A quantum dot of 17 unit cubes in three layers

Layer 1:
· A B ·
· C D ·
E F · ·

Layer 2:
· G H I
J K L M
N O · ·

Layer 3:
· P · ·
· Q · ·
· · · ·

Layers are stacked along z, with x to the right and y up the page. Bound the lowest eigenvalue λ of the continuum −∇² in the union of A to Q, with ψ = 0 on its surface. How much does λ rise when one cube is removed?

Bounds, including those on each rise, are rounded outwards (lower ones down, upper ones up). Gaps and rises come from the printed bounds.

Enlarging the dot lowers λ, so the enclosing 4×3×3 box gives λ ≥ π²(1/16 + 1/9 + 1/9) ≥ 2.810. The ball of the same volume 17, with a radius just under 1.5951, lies lower too (Faber–Krahn), so λ ≥ π²/1.5951² ≥ 3.879. Along a wall-to-wall chord of length ℓ, the kinetic energy is at least π²/ℓ² per unit probability. Summed over the axis-parallel chords through a point, 1/ℓ² is 1/16 + 1/9 + 1/9 = 41/144 in K; 1/9 + 1/9 + 1/9 = 1/3 in G; 1/9 + 1/9 + 1/4 = 17/36 in A and C; 1/16 + 1/4 + 1/4 = 9/16 in L; 1/9 + 1/4 + 1/4 = 11/18 in F, H and O; 1/4 + 1/4 + 1/4 = 3/4 in B, D and N; and no less in E, I, J, M, P and Q. So λ ≥ 41π²/144 ≥ 2.810.

A plane section, which costs at least its own lowest level (certified separately), can replace two of the chords. Each cube then pays for its section and for the chord normal to it.

normal | sections and their lower bounds | a cheapest cube | λ ≥
x | ACFGKOPQ 2.72; BDHL 4.93; EJN 9.58; IM 12.33 | K: 2.72 + π²/16 | 3.33
y | CDJKLMQ 4.14; ABGHIP 4.47; EFNO 4.93 | C: 4.14 + π²/9 | 5.23
z | GHIJKLMNO 3.16; ABCDEF 4.66; PQ 12.33 | G: 3.16 + π²/9 | 4.25

The inscribed 2×2×2 box ABCDGHKL gives λ ≤ 3π²/4 ≤ 7.403. A better trial state mixes the normalized ground states of four boxes, each extended by zero: u₁ on ABCDGHKL (2×2×2, level 7.403), u₂ on ACGKPQ (1×2×3, level 13.44), u₃ on GHIKLM (3×2×1, level 13.44) and u₄ on JKNO (2×2×1, level 14.81). Where they overlap, (∫uᵢuⱼ, ∫∇uᵢ·∇uⱼ) is (0.486, 2.94) for u₁u₂ and u₁u₃; (0.0608, −0.150) for u₁u₄; (0.256, 1.20) for u₂u₃; (0.136, 0.151) for u₂u₄; (0.0593, 0.233) for u₃u₄. These are rounded to the safe side, and ψ = 10u₁ + u₂ + u₃ + u₄ has ∫ψ² ≥ 124.5586 and ∫|∇ψ|² ≤ 899.758, so λ ≤ 7.224.

Hersch's method gives each shared face its own number p, and adds p∫ψ² over that face to the energy on one side and −p∫ψ² on the other, which changes nothing in total. Each cube then separates into intervals with these Robin coefficients at their ends (∞ at walls), and λ is at least the lowest cube's level. The table gives each interval's two coefficients and its ground state, with rounded constants and coordinates measured within the cube, and adds up the exact levels, each rounded down.

cube | x ends: ground state | y | z | level ≥
A | (∞, −0.1): sin(1.50x) | (−0.3, ∞): sin(1.35(1−y)) | (∞, −0.3): sin(1.35z) | 2.26 + 1.82 + 1.82 = 5.90
B | (0.1, ∞): sin(1.63(1−x)) | (−0.3, ∞): sin(1.35(1−y)) | (∞, −0.4): sin(1.26z) | 2.66 + 1.82 + 1.59 = 6.07
C | (∞, 0.6): sin(1.88x) | (1.1, 0.3): cos(1.07y − 0.80) | (∞, −0.5): sin(1.17z) | 3.53 + 1.14 + 1.35 = 6.02
D | (−0.6, ∞): sin(1.05(1−x)) | (∞, 0.3): sin(1.74y) | (∞, −0.3): sin(1.35z) | 1.10 + 3.03 + 1.82 = 5.95
E | (∞, −1.9): sinh(1.80x) | (∞, ∞): sin(πy) | (∞, −1.2): sinh(0.790z) | −3.24 + 9.86 − 0.63 = 5.99
F | (1.9, ∞): sin(2.27(1−x)) | (∞, −1.1): sinh(0.553y) | (∞, −0.5): sin(1.17z) | 5.14 − 0.31 + 1.35 = 6.18
G | (∞, 0.4): sin(1.79x) | (−0.6, ∞): sin(1.05(1−y)) | (0.3, 2.2): sin(1.28(1−z) + 0.53) | 3.20 + 1.10 + 1.62 = 5.92
H | (−0.4, 2.6): sin(0.810(1−x) + 0.30) | (−0.2, ∞): sin(1.43(1−y)) | (0.4, ∞): sin(1.79(1−z)) | 0.65 + 2.05 + 3.20 = 5.90
I | (−2.6, ∞): sinh(2.57(1−x)) | (0.1, ∞): sin(1.63(1−y)) | (∞, ∞): sin(πz) | −6.61 + 2.66 + 9.86 = 5.91
J | (∞, −2.6): sinh(2.57x) | (0.1, ∞): sin(1.63(1−y)) | (∞, ∞): sin(πz) | −6.61 + 2.66 + 9.86 = 5.91
K | (2.6, 0.7): sin(1.49x + 0.52) | (1.5, 0.6): cos(1.29y − 0.86) | (0.5, 2.7): sin(1.42(1−z) + 0.49) | 2.21 + 1.67 + 2.02 = 5.90
L | (−0.7, 2.5): sin(0.177(1−x) + 0.071) | (∞, 0.2): sin(1.69y) | (0.3, ∞): sin(1.74(1−z)) | 0.03 + 2.85 + 3.03 = 5.91
M | (−2.5, ∞): sinh(2.46(1−x)) | (∞, −0.1): sin(1.50y) | (∞, ∞): sin(πz) | −6.08 + 2.26 + 9.86 = 6.04
N | (∞, −1.2): sinh(0.790x) | (∞, −0.1): sin(1.50y) | (1.2, ∞): sin(2.09(1−z)) | −0.63 + 2.26 + 4.37 = 6.00
O | (1.2, ∞): sin(2.09(1−x)) | (∞, −1.5): sinh(1.29y) | (0.5, ∞): sin(1.84(1−z)) | 4.37 − 1.66 + 3.37 = 6.08
P | (∞, ∞): sin(πx) | (−0.7, ∞): sin(0.921(1−y)) | (−2.2, ∞): sinh(2.14(1−z)) | 9.86 + 0.84 − 4.58 = 6.12
Q | (∞, ∞): sin(πx) | (∞, 0.7): sin(1.92y) | (−2.7, ∞): sinh(2.67(1−z)) | 9.86 + 3.68 − 7.16 = 6.38

Hence λ ≥ 5.90, set by A, H and K, which beats the planes' 5.23. Subdividing tightens this. Each row below uses the optimal p on its grid for the lower bound, and Rayleigh–Ritz with piecewise triquadratic functions for the upper one. Graded parts grow as 1:3:5 from both ends.

parts per side | numbers p | functions | lower | upper | gap/upper | time
1 | 26 | 55 | 5.97 | 6.70 | 11% | 10 ms
2 equal | 308 | 727 | 6.20 | 6.59 | 5.9% | 60 ms
4 equal | 2864 | 7183 | 6.37 | 6.56 | 2.9% | 0.8 s
4 graded | 2864 | 7183 | 6.42 | 6.55 | 2.0% | 0.8 s
6 graded | 10116 | 25895 | 6.474 | 6.537 | 0.96% | 9.8 s

Removing a cube can only raise λ. The same method encloses the new level, here for seven of the cubes, favouring the well-occupied ones, beside the (uncertified) probability that each held before. Rises are measured from [6.474, 6.537].

removed | probability | lower | upper | rise
B | 8.1% | 7.83 | 8.16 | 19% to 27%
C | 12% | 8.85 | 9.17 | 35% to 42%
D | 9.3% | 8.28 | 8.60 | 26% to 33%
F | 0.9% | 6.649 | 6.750 | 1.7% to 4.3%
G | 12% | 8.62 | 8.98 | 31% to 39%
K | 21% | 9.63 | 9.92 | 47% to 54%
L | 13% | 8.92 | 9.26 | 36% to 44%